Weighted Anderson clusters for the spin-1 Heisenberg ladder with decorated rungs

Each cell n ∈ ℤ has spins aₙ, bₙ and cₙ of length 1 (ħ = 1), and

H = Σₙ [aₙ·aₙ₊₁ + cₙ·cₙ₊₁ + aₙ·bₙ + bₙ·cₙ].

Bound the ground-state energy per cell, e, by sharing each coupling among its copies in a finite cluster, equally and then optimally.

Gaps and percentage ranges come from the printed, rounded bounds, and the ranges are rounded outwards (lower ends down, upper ends up).

If the translates of K add up to H, then e is at least K's lowest level. All bounds are verified and rounded outwards. On the consecutive sites b₁, c₁, a₂, b₂, c₂, a₃ (written b₁…a₃), equal shares give

K = a₂·a₃ + c₁·c₂ + a₂·b₂ + (1/2) (b₁·c₁ + b₂·c₂).

The lowest sectors of K begin at −5.8703 for total spin 0 (15 multiplets), −5.736 for 1 (36), −5.279 for 2 (40) and −3.780 for 3 (29). So e ≥ −5.871.

The lowest multiplet has ⟨b₁·c₁⟩ = −1.43 and ⟨b₂·c₂⟩ = −1.27. To first order, moving part of a positive coupling to a copy with a higher mean raises the level. Optimizing and rounding gives

K = a₂·a₃ + c₁·c₂ + a₂·b₂ + b₂·c₂.

The lowest sectors of K begin at −5.8302 for total spin 0, −5.8302 for 1, −5.8302 for 2 and −4.405 for 3. So e ≥ −5.831. These shares leave b₁ out altogether.

Matrix-product states of bond dimension χ give e ≤ −4.491 (χ = 2), −4.880 (χ = 4), −4.995 (χ = 8), −5.020 (χ = 16), −5.030 (χ = 32) and −5.031 (χ = 48). For 7 of the 11 clusters tried, picked by their results, the table has the lower bound with equal shares, that level's total spin, and the bound with optimized shares. A gap is the distance to −5.031 as a fraction of |e| ≈ 5.031.

cluster | spins | states | equal shares | total spin | gap | optimized | gap | time
c₁…a₃ | 5 | 243 | −5.831 | 1 | 16% | −5.831 | 16% | 0.01 s
a₁…c₂ | 6 | 729 | −5.830 | 0 | 16% | −5.830 | 16% | 0.01 s
a₁…a₃ | 7 | 2187 | −5.538 | 1 | 10% | −5.499 | 9.3% | 0.07 s
b₁…b₃ | 7 | 2187 | −5.765 | 1 | 15% | −5.747 | 14% | 0.03 s
c₁…c₃ | 7 | 2187 | −5.538 | 1 | 10% | −5.499 | 9.3% | 0.07 s
c₁…a₄ | 8 | 6561 | −5.416 | 0 | 7.7% | −5.326 | 5.9% | 0.2 s
a₁…c₃ | 9 | 19683 | −5.312 | 1 | 5.6% | −5.226 | 3.9% | 0.6 s

So −5.226 ≤ e ≤ −5.031. The lower bound comes from the row a₁…c₃, whose shares are listed below. The cluster b₁…b₃, which cuts a₁·a₂, c₀·c₁, a₁·b₁ on the left and a₃·a₄, c₂·c₃, b₃·c₃ on the right, leaves an optimized gap of 0.716, which is 1.5 times the 0.468 of a₁…a₃, which cuts a₀·a₁, c₀·c₁ on the left and a₃·a₄, c₂·c₃, a₃·b₃ on the right. On a₁…a₃ optimizing gains 0.039. With the rest kept equal, reweighting aₙ·aₙ₊₁ alone recovers 18% of the unrounded gain; aₙ·bₙ alone, 80%; bₙ·cₙ alone, 2%.

On a₁…c₃, the rounded shares below, listed from left to right, prove e ≥ −5.226. At the optimum, some state of the lowest level gives all copies of a term one mean. The means are uncertified.

term | copies' means at equal shares | new shares | common mean at the optimum | trial state
aₙ·aₙ₊₁ | −1.33, −1.33 | 0.5, 0.5 | −1.269 | −1.161
cₙ·cₙ₊₁ | −1.33, −1.33 | 0.5, 0.5 | −1.269 | −1.161
aₙ·bₙ | −1.39, −1.19, −1.39 | 0.11, 0.78, 0.11 | −1.344 | −1.354
bₙ·cₙ | −1.39, −1.19, −1.39 | 0.11, 0.78, 0.11 | −1.344 | −1.354

The classical energy is −4, so fluctuations deepen it by 25.7 to 30.7%. Linear spin-wave theory gives −4.9700, above [−5.226, −5.031].

With coupling J on bₙ·cₙ, the cluster b₁…a₃ has these rounded best shares. The upper bounds use χ ≤ 16.

J | equal-share bound | shares of bₙ·cₙ | e ≥ | e ≤
0.25 | −5.072 | 0, 0.25 | −5.065 | −4.146
0.5 | −5.271 | 0, 0.5 | −5.250 | −4.398
1.5 | −6.589 | 0, 1.5 | −6.537 | −5.735
2 | −7.371 | 1/6, 11/6 | −7.305 | −6.511